Frustrating spins 3/2 on a strip of 4 edge-sharing triangles

All 6 sites have spin s = 3/2. H = Σ J Sᵢ·Sⱼ over 9 bonds:
J = 2 on 2–3, 2–4, 3–5, 4–5
J = 1 on 1–2, 5–6
J = x on 1–3, 3–4, 4–6
As x rises from 0, bound the first point x* at which the ground state's total spin changes.

Bounds are rounded outwards (lower ones down, upper ones up), and the intercepts and slopes of the states' lines are rounded up. Percentages come from the printed bounds.

Write H = A + xB. For x ≤ 0, Lieb–Mattis applies to the sublattices {1,3,4,6} and {2,5}, of spins 4×3/2 = 6 and 2×3/2 = 3, so S = 3. Let E be the lowest energy with S = 3, and F that of the other 9 sectors. Certified diagonalization (<0.1 s) gives, at x = 0:
S | multiplets | energy ≥ | slope ⟨B⟩ ≤
0 | 34 | −24.427 | 2.150
1 | 90 | −25.295 | 3.466
2 | 120 | −26.320 | 4.867
3 | 120 | −27.368 | 6.302
4 | 96 | −23.216 | 5.878
5 | 64 | −17.653 | 5.637
6 | 35 | −10.425 | 5.669
The 3 sectors left out have energy ≥ −1.370.

Split B into solvable pieces, with S(…) summing spins:
  0.5 S₃·S(1,4) ≥ −0.5×(3/2)×(3 + 1) = −3; likewise S₄·S(3,6)
  0.5 S₁·S₃ ≥ −0.5×(3/2)×(3/2 + 1) = −1.875; likewise S₄·S₆
Pairs in several pieces get their full J: 2×0.5 = 1 on 1–3, 3–4 (and pairs equivalent by symmetry). So B ≥ −2×3 − 2×1.875 = −9.75. By Weyl, F ≥ −26.32 − 9.75x while E's state at x = 0 gives E ≤ −27.367 + 6.302x, so x* ≥ 1.047/16.052 ≥ 0.0652.

E and F are concave, so they lie above their chords and below their states' lines ⟨A⟩ + x⟨B⟩. The spin holds while one of E's lines is under F's chords, and has changed once one of F's lines is under E's chords. A coarse scan first finds the spin changed at x = 1, so start there.
x = 1: E ≥ −21.986 with line −23.5 + 1.516x, and F ≥ −23.465 (S = 0) with line −22.713 − 0.751x.
  −27.367 + 6.302x minus F's chord is −1.047 at 0 and 2.4 at 1, so x* ≥ 1×1.047/3.447 ≥ 0.30.
  −22.713 − 0.751x minus E's chord is 4.655 at 0 and −1.478 at 1, so x* ≤ 1×4.655/6.133 ≤ 0.76.
x = 0.5: E ≥ −24.304 with line −27.234 + 5.861x, and F ≥ −24.08 (S = 2) with line −26.064 + 3.971x.
  [0, 0.5] is safe: at worst, at 0.5, −24.303 < −24.080.
  −27.234 + 5.861x minus F's chord is −0.2235 at 0.5 and 2.092 at 1, so x* ≥ 0.5 + 0.5×0.2235/2.3155 ≥ 0.54.
  −22.713 − 0.751x minus E's chord is 1.2155 at 0.5 and −1.478 at 1, so x* ≤ 0.5 + 0.5×1.2155/2.6935 ≤ 0.73.
x = 0.6: E ≥ −23.728 with line −27.12 + 5.656x, and F ≥ −23.697 (S = 2) with line −25.899 + 3.672x.
  [0.5, 0.6] is safe: at worst, at 0.6, −23.726 < −23.697.
  −27.12 + 5.656x minus F's chord is −0.0294 at 0.6 and 2.001 at 1, so x* ≥ 0.6 + 0.4×0.0294/2.0304 ≥ 0.605.
  −25.899 + 3.672x minus E's chord is 0.0322 at 0.6 and −0.241 at 1, so x* ≤ 0.6 + 0.4×0.0322/0.2732 ≤ 0.648.
x = 0.67: E ≥ −23.339 with line −26.986 + 5.446x, and F ≥ −23.47 (S = 1) with line −24.601 + 1.69x.
  −27.12 + 5.656x minus F's chord is −0.0294 at 0.6 and 0.13952 at 0.67, so x* ≥ 0.6 + 0.07×0.0294/0.16892 ≥ 0.6121.
  −25.899 + 3.672x minus E's chord is 0.0322 at 0.6 and −0.09976 at 0.67, so x* ≤ 0.6 + 0.07×0.0322/0.13196 ≤ 0.6171.
x = 0.615: E ≥ −23.6429 with line −27.0966 + 5.616x, and F ≥ −23.642 (S = 2) with line −25.8683 + 3.6202x.
  [0.6, 0.615] is safe: at worst, at 0.615, −23.6427 < −23.6420.
  −27.0966 + 5.616x minus F's chord is −0.00076 at 0.615 and 0.13612 at 0.67, so x* ≥ 0.615 + 0.055×0.00076/0.13688 ≥ 0.6153.
  −25.8683 + 3.6202x minus E's chord is 0.001023 at 0.615 and −0.103766 at 0.67, so x* ≤ 0.615 + 0.055×0.001023/0.104789 ≤ 0.6156.

So 0.6153 ≤ x* ≤ 0.6156. The width is 0.049% of the lower end, and Weyl's bound reached 11% of that end. To first order in x, S = 0 would cross at (−24.427 + 27.368)/(6.302 − 2.15) ≈ 0.708. Classical spins start to cant near 0.620. Further diagonalization finds a ground state with S = 2 at x = 0.617; S = 0 at x = 1 and 1.5; S = 1 at x = 2, 3 and 5; S = 0 at x = 10.